Ground-state bootstrap of two coupled Kerr oscillators with one-photon driving

Bosonic modes a and b have, with no cut-off on the number of quanta,
  H = a†²a² − 3a†a + (a† + a) + 2b†²b² − b†b − (a†²b + b†a²).
Bound its lowest eigenvalue E₀ on both sides.

Bounds, including derived ones, are rounded outwards (lower ones down, upper ones up). Widths and growth factors come from the printed numbers.

Means are taken in a ground state, averaged over complex conjugation, so they are real. The equations of motion are
  [a, H] = 2a†a² − 2a†b − 3a + 1
  [b, H] = 4b†b² − a² − b
Stationarity, ⟨[O, H]⟩ = 0, gives
  O = a: 2⟨a†a²⟩ − 2⟨b†a⟩ − 3⟨a⟩ + 1 = 0
  O = b: 4⟨b†b²⟩ − ⟨a²⟩ − ⟨b⟩ = 0
  O = a²: 4⟨a†a³⟩ − 4⟨a†ab⟩ − 4⟨a²⟩ + 2⟨a⟩ − 2⟨b⟩ = 0
  O = a†b: −2⟨a†b†a²⟩ + 4⟨b†²ab⟩ − ⟨a†a²⟩ + 2⟨b†ab⟩ + 2⟨b†a⟩ − ⟨b⟩ = 0
  O = ab: 2⟨a†a²b⟩ + 4⟨b†ab²⟩ − ⟨a³⟩ − 2⟨b†²a⟩ − 4⟨ab⟩ + ⟨b⟩ = 0
No operator lowers the ground energy, so ⟨O†[H, O]⟩ ≥ 0:
  O = a: −2⟨a†²a²⟩ + 2⟨b†a²⟩ + 3⟨a†a⟩ − ⟨a⟩ ≥ 0
  O = a†: 2⟨a†²a²⟩ − 2⟨b†a²⟩ + ⟨a†a⟩ + ⟨a⟩ − 3 ≥ 0
  O = b: −4⟨b†²b²⟩ + ⟨b†a²⟩ + ⟨b†b⟩ ≥ 0
  O = b†: 4⟨b†²b²⟩ − ⟨b†a²⟩ + 7⟨b†b⟩ − 1 ≥ 0
  O = a†a: 4⟨b†a²⟩ − ⟨a⟩ ≥ 0
  O = a†b: 2⟨a†²b†a²b⟩ − 4⟨a†b†²ab²⟩ + ⟨a†b†a³⟩ − 2⟨b†²a²b⟩ + 2⟨a†b†ab⟩ − 4⟨b†²b²⟩ + ⟨b†a²⟩ + ⟨b†ab⟩ − 2⟨b†b⟩ ≥ 0

For a short certificate, H equals −11.7 + v†Gv, where the positive pivots of G's Gaussian elimination show that it is a sum of squares:
  v = (a², b†b, a†a, b, a, b†, a†, 1), G = [0.4637, 0, 0, −1, 0.1326, 0, 0, 0.022; 0, 2, 0, 0.252, 0.1145, −0.252, −0.1145, −2.714; 0, 0, 0.5363, −0.1084, −0.2876, 0.1084, 0.155, −1.987; −1, 0.252, −0.1084, 2.34857, −0.0724, 0, 0.0165, 0.226; 0.1326, 0.1145, −0.2876, −0.0724, 0.35207, −0.0165, −0.022, 1.154; 0, −0.252, 0.1084, 0, −0.0165, 0.07943, 0.0724, 0.026; 0, −0.1145, 0.155, 0.0165, −0.022, 0.0724, 0.08563, −0.309; 0.022, −2.714, −1.987, 0.226, 1.154, 0.026, −0.309, 11.53494], pivots ≈ 0.46, 2.0, 0.54, 0.14, 0.0097, 0.0048, 0.0037, 0.11
So E₀ ≥ −11.7.

By themselves, squares O†O with O above degree 2 add nothing, since their leading terms can't cancel. They count in the rows that impose both ⟨O†O⟩ ≥ 0 and ⟨O†[H, O]⟩ ≥ 0. The table has the least and greatest ⟨H⟩ that the constraints allow, for all O up to a degree, from exactly checked semidefinite duals. The width between them is relative to 1.88, the best upper bound's gain over the best coherent state, whose energy is about −8.511.

constraints | free moments | lower | upper | width | seconds
squares only | 37 | −10.71 | none | — | 0.05
both, degree 2 | 55 | −10.59 | −4.75 | 3.1 | 0.2
both, degree 3 | 126 | −10.3926 | −9.75 | 0.34 | 3
both, degree 4 | 236 | −10.38666942 | −10.386653 | 8.7×10⁻⁶ | 28

A trial state with 30 oscillator states a mode gives E₀ ≤ −10.38666941. With constraints left out at degree 3, each bound's distance from the opposite end of the best interval, [−10.38666942, −10.38666941], grows by the factor in brackets:

restriction | lower | upper
O above degree 2 only annihilates | −10.55 (×28) | −6.12 (×6.7)
O above degree 2 has at most one creation operator | −10.418 (×5.3) | −7.80 (×4.1)
no O above degree 2 mixes modes | −10.475 (×15) | −7.67 (×4.3)
⟨O†[H, O]⟩ ≥ 0 only to degree 2, stationarity kept | −10.405 (×3.1) | −7.98 (×3.8)
⟨O†O⟩ only to degree 2 | −10.56 (×29) | −8.00 (×3.7)

With ⟨H⟩ at most the trial state's energy, the constraints bound other means, beside uncertified values.

mean of | certified at degree 3 | an optimum with squares only
a†a | [3.1112, 3.1209] | 3.20
b†b | [1.259, 1.273] | 1.31
a†²a² | [8.080, 8.141] | 8.03
a† + a | [−3.285, −3.263] | −2.78
a†² + a² | [4.267, 4.315] | 2.81
a†b + b†a | [−3.491, −3.447] | −2.82
a†b† + ab | [−1.860, −1.821] | −0.89
a†b†ab | [3.445, 3.490] | 3.85

The best coherent state, rounded to a = −1.7 and b = 1, gives E₀ ≤ −8.497. The ratio ⟨a†²a²⟩/⟨a†a⟩² is in [0.829, 0.842], so the number distribution is narrower than Poisson's. The variance of a + a† is in [0.69, 0.91], below the vacuum's 1. The covariance of a†a and b†b is negative, in [−0.53, −0.42].